The bottom of a frustrated band on an infinite strip of fused hexagons

The operator cᵢ† puts a particle on site i. H is the sum of h over all shifts of the site numbers by multiples of 4. Enclose the lowest one-particle energy E₀ for
  (a) h = (2c₁†c₂ + c₁†c₃ − c₂†c₄ − c₃†c₅ − c₄†c₆ + h.c.)
  (b) h = (−c₁†c₂ + c₁†c₃ − 2c₂†c₄ − c₃†c₅ − c₄†c₆ + h.c.) − c₁†c₁ + 2c₂†c₂ − c₄†c₄
  (c) h = (c₁†c₂ + c₁†c₃ − c₂†c₄ − c₃†c₅ − c₄†c₆ + h.c.) + 2c₂†c₂ + 2c₃†c₃
  (d) h = (2c₁†c₂ + 2c₁†c₃ + c₂†c₄ − c₃†c₅ + 2c₄†c₆ + h.c.) + 2c₁†c₁ − c₂†c₂ + c₃†c₃ − c₄†c₄

Bounds are rounded outwards (lower ones down, upper ones up). Percentages come from the rounded numbers as printed.

(a) For amplitudes that gain a phase z = exp(ik) per cell, H becomes
  [0, 2, 1 − z⁻¹, 0]
  [2, 0, 0, −1 − z⁻¹]
  [1 − z, 0, 0, 0]
  [0, −1 − z, 0, 0]
Making every hopping negative can only lower E₀, as replacing ψ by |ψ| shows. The least ratio Hψ/ψ of any positive ψ is then a lower bound (Barta). With all hoppings negative and z = 1, (8, 8, 5, 5) goes to (−26, −26, −16, −16), so E₀ ≥ −13/4 = −3.25.

With the true signs, and x = cos k in [−1, 1], the leading minors of H + 2.9 are
  2.9
  4.41
  5.8x + 6.989 ≥ 1.189, least at x = −1
  −4x² + 7.4481 ≥ 3.4481, least at x = −1
The last is never negative and the others are positive, so by Sylvester's criterion E₀ ≥ −2.9. But det(H + 2.8) = −4x² + 2.7456 is −1.2544 at x = −1, so a level lies below −2.8.

Hence −2.9 ≤ E₀ ≤ −2.8, a gap of 3.6% of the upper bound's depth below the spectrum's mean (at 0). Numerically (uncertified) E₀ ≈ −2.8284, so the lower bound has 72% of the slack.

(b) Now H(z) is
  [−1, −1, 1 − z⁻¹, 0]
  [−1, 2, 0, −2 − z⁻¹]
  [1 − z, 0, 0, 0]
  [0, −2 − z, 0, −1]
With all hoppings negative and z = 1, (7, 6, 5, 8) goes to (−23, −19, −14, −26), so E₀ ≥ −23/7 ≥ −3.29.

With the true signs, the leading minors of H + 3 are
  2
  9
  10x + 17 ≥ 7, least at x = −1
  −8x² − 6x + 14 ≥ 0, least at x = 1
So E₀ ≥ −3. The determinant reaches 0. The bounds meet, so E₀ = −3.

(c) Now H(z) is
  [0, 1, 1 − z⁻¹, 0]
  [1, 2, 0, −1 − z⁻¹]
  [1 − z, 0, 2, 0]
  [0, −1 − z, 0, 0]
With all hoppings negative and z = 1, (9, 6, 5, 7) goes to (−16, −11, −8, −12), so E₀ ≥ −11/6 ≥ −1.84.

With the true signs, the leading minors of H + 1.5 are
  1.5
  4.25
  7x + 7.875 ≥ 0.875, least at x = −1
  −4x² + 5.3125 ≥ 1.3125, least at x = −1
So E₀ ≥ −1.5. But det(H + 1.4) = −4x² + 2.8576 is −1.1424 at x = −1, so a level lies below −1.4.

Hence −1.5 ≤ E₀ ≤ −1.4, a gap of 4.2% of the upper bound's depth below the spectrum's mean (at 1). Numerically E₀ ≈ −1.4495, so the lower bound has 51% of the slack.

(d) Now H(z) is
  [2, 2, 2 − z⁻¹, 0]
  [2, −1, 0, 1 + 2z⁻¹]
  [2 − z, 0, 1, 0]
  [0, 1 + 2z, 0, −1]
With all hoppings negative and z = 1, (3, 6, 2, 5) goes to (−12, −27, −7, −23), so E₀ ≥ −23/5 = −4.6.

With the true signs, the leading minors of H + 4.4 are
  6.4
  17.76
  13.6x + 78.904 ≥ 65.304, least at x = −1
  −16x² − 92x + 120.4736 ≥ 12.4736, least at x = 1
So E₀ ≥ −4.4. But det(H + 4.3) = −16x² − 90x + 97.2571 is −8.7429 at x = 1, so a level lies below −4.3.

Hence −4.4 ≤ E₀ ≤ −4.3, a gap of 2.2% of the upper bound's depth below the spectrum's mean (at 1/4). Numerically E₀ ≈ −4.3425, so the lower bound has 58% of the slack.